Free energy of the four-state Potts antiferromagnet on the square-centred square–octagon lattice

The infinite square-centred square–octagon lattice has sites A to E in each cell (x,y). The bonds are A–B, A–C, A–D, A–E(0,−1), B–C, B–D(−1,0), B–E, C–D, C–E, D–E and their translates, where a bare letter means cell 0. Each site has one of the colours a, b, c, d, and δᵢⱼ is 1 for equal colours and 0 otherwise. The Boltzmann weight has a factor (2/5)^δᵢⱼ for each bond. Z sums these weights on a box of N sites with free boundaries. Bound p = lim (ln Z)/N, which is −βf per site.

Bounds are rounded outwards (lower ones down, upper ones up). Gaps and percentages come from the printed numbers.

The best product state found is uniform. By Gibbs–Bogoliubov, p is at least any state's entropy plus its mean log weight, here ln 4 + (1/2) ln(2/5), so p ≥ 0.9281.

Order the sites by y, then x, then letter, and write the weight as a product of one factor W per site, which depends on that site and on a few earlier ones, its shield. Summing over the last site turns its W into a number R(shield), and so on backwards, so each site multiplies Z by between min R and max R. Moving a positive factor from some sites in one W to their translates in another leaves p unchanged, and can make R more even. Each site is numbered 0, and its shield 1, 2, … is the first k of its list, but always includes those before the semicolon, with which it interacts.
A: E(0,−1); D(−1,0), E(1,−1), E(−1,0), E(2,−1), E(3,−1)
B: A, D(−1,0); E(1,−1), E(−1,0), E(2,−1), E(−2,0)
C: B, A; E(1,−1), E(−1,0), E(2,−1), E(−2,0)
D: C, A; B, E(1,−1), E(2,−1), E(−1,0)
E: D, C, B; E(−1,0), E(−2,0), E(1,−1)
Shield states are listed up to permuting the colours.

With nothing moved, only the sites that interact with site 0 matter.
A: W = (2/5)^δ₀₁, and R = 2/5 + 3 = 17/5 always.
B: W = (2/5)^(δ₀₁ + δ₀₂), so R(aa) = 4/25 + 3 = 79/25, R(ab) = 2×2/5 + 2 = 14/5.
C: W = (2/5)^(δ₀₁ + δ₀₂), so R(aa) = 4/25 + 3 = 79/25, R(ab) = 2×2/5 + 2 = 14/5.
D: W = (2/5)^(δ₀₁ + δ₀₂), so R(aa) = 4/25 + 3 = 79/25, R(ab) = 2×2/5 + 2 = 14/5.
E: W = (2/5)^(δ₀₁ + δ₀₂ + δ₀₃), so R(aaa) = 8/125 + 3 = 383/125, R(aab) = R(aba) = R(abb) = 4/25 + 2/5 + 2 = 64/25, R(abc) = 3×2/5 + 1 = 11/5.
Hence 17/5 × 14/5 × 14/5 × 14/5 × 11/5 ≤ e^(5p) ≤ 17/5 × 79/25 × 79/25 × 79/25 × 383/125, and 1.020 ≤ p ≤ 1.160.

At k = 1, move factors from 1,2 of C to 0,1 of B; 1,2 of D to 0,2 of C; 2,3 of E to 0,1 of C and 1,2 of E to 0,1 of D.
A: W = (2/5)^δ₀₁, and R = 2/5 + 3 = 17/5 always.
B: W = (2/5)^(δ₀₁ + δ₀₂) · (10/9)^δ₀₁, so R(aa) = 8/45 + 3 = 143/45, R(ab) = 4/9 + 2/5 + 2 = 128/45.
C: W = (2/5)^(δ₀₁ + δ₀₂) · (9/10)^(−δ₀₂ + δ₁₂) · (31/30)^δ₀₁, so R(aa) = 62/375 + 3×9/10 = 2149/750, R(ab) = 31/75 + 4/9 + 2 = 643/225.
D: W = (2/5)^(δ₀₁ + δ₀₂) · (9/10)^δ₁₂ · (7/6)^δ₀₁, so R(aa) = 21/125 + 3×9/10 = 717/250, R(ab) = 7/15 + 2/5 + 2 = 43/15.
E: W = (2/5)^(δ₀₁ + δ₀₂ + δ₀₃) · (30/31)^δ₂₃ · (6/7)^δ₁₂, so R(aaa) = 0.0531 + 3×0.8295 ≈ 2.542, R(aab) = 0.137 + 0.343 + 2×0.857 = 2.194, R(aba) = 0.160 + 0.400 + 2 = 2.560, R(abb) = 0.3871 + 0.1548 + 2×0.9677 ≈ 2.477, R(abc) = 3×0.400 + 1 = 2.200.
Hence, rounding outwards, 17/5 × 128/45 × 643/225 × 43/15 × 2.194 ≤ e^(5p) ≤ 17/5 × 143/45 × 2149/750 × 717/250 × 2.560, and 1.031 ≤ p ≤ 1.086.

At k = 2, move factors from 1,2 of B to 0,2 of A; 1,2 of C to 0,1 of B; 1,2 of D to 0,2 of C; 2,3 of E to 0,1 of C and 1,2 of E to 0,1 of D.
A: W = (2/5)^δ₀₁ · (10/9)^δ₀₂, so R(aa) = 4/9 + 3 = 31/9, R(ab) = 2/5 + 10/9 + 2 = 158/45.
B: W = (2/5)^(δ₀₁ + δ₀₂) · (9/10)^(−δ₀₁ + δ₁₂), so R(aa) = 4/25 + 3×9/10 = 143/50, R(ab) = 4/9 + 2/5 + 2 = 128/45.
C: W = (2/5)^(δ₀₁ + δ₀₂) · (9/10)^(−δ₀₂ + δ₁₂) · (16/15)^δ₀₁, so R(aa) = 64/375 + 3×9/10 = 2153/750, R(ab) = 32/75 + 4/9 + 2 = 646/225.
D: W = (2/5)^(δ₀₁ + δ₀₂) · (9/10)^δ₁₂ · (9/8)^δ₀₁, so R(aa) = 81/500 + 3×9/10 = 1431/500, R(ab) = 9/20 + 2/5 + 2 = 57/20.
E: W = (2/5)^(δ₀₁ + δ₀₂ + δ₀₃) · (15/16)^δ₂₃ · (8/9)^δ₁₂, so R(aaa) = 4/75 + 3×5/6 = 383/150, R(aab) = 32/225 + 16/45 + 2×8/9 = 512/225, R(aba) = 4/25 + 2/5 + 2 = 64/25, R(abb) = 3/8 + 3/20 + 2×15/16 = 12/5, R(abc) = 3×2/5 + 1 = 11/5.
Hence 31/9 × 128/45 × 2153/750 × 57/20 × 11/5 ≤ e^(5p) ≤ 158/45 × 143/50 × 646/225 × 1431/500 × 64/25, and 1.034 ≤ p ≤ 1.071.

Next, arbitrary moved factors are optimized for each side separately, the lower one by a local search. The upper bound is then the Markov entropy decomposition, which replaces the entropy per site by that of a site given its shield. Gaps are relative to Δ = p − 0.9281, the gain over uniformly random states, which is 0.122 at the midpoint of the best bounds.
k | shield states | p ≥ | p ≤ | gap/Δ | time
1 | 12 | 1.035 | 1.085 | 41% | 0.09 s
2 | 13 | 1.038 | 1.070 | 26% | 0.1 s
3 | 25 | 1.0468 | 1.0511 | 3.5% | 0.09 s
4 | 75 | 1.049951 | 1.050034 | 0.068% | 0.1 s
5 | 255 | 1.049967 | 1.049991 | 0.020% | 0.2 s
6 | 935 | 1.0499740 | 1.0499757 | 0.0014% | 1 s

The Bethe approximation, 1.0613, lies 9.3% of Δ above the best upper bound. At k = 5, the upper bound is 1.160 with nothing moved, no better with one-site factors, 1.05114 with pairs, 1.049996 with triples and 1.049991 with four-site factors, as with all factors.

The local distribution that attains the k = 6 upper bound has, uncertified, ⟨δᵢⱼ⟩ = 0.130, against 0.250 in the product state. With the weight (2/5)^(δᵢⱼ) changed to w^(δᵢⱼ), w = 200/501 gives p ≤ 1.0494547 and w = 501/1250 gives p ≤ 1.0504974. As p is convex in ln w, with slope 2⟨δᵢⱼ⟩, chords to p ≥ 1.0499740 prove 0.1299 ≤ ⟨δᵢⱼ⟩ ≤ 0.1310, averaged over bonds. For the entropy s = p − 2⟨δᵢⱼ⟩ ln(2/5) that means 1.2880 ≤ s ≤ 1.2901, out of ln 4 = 1.386.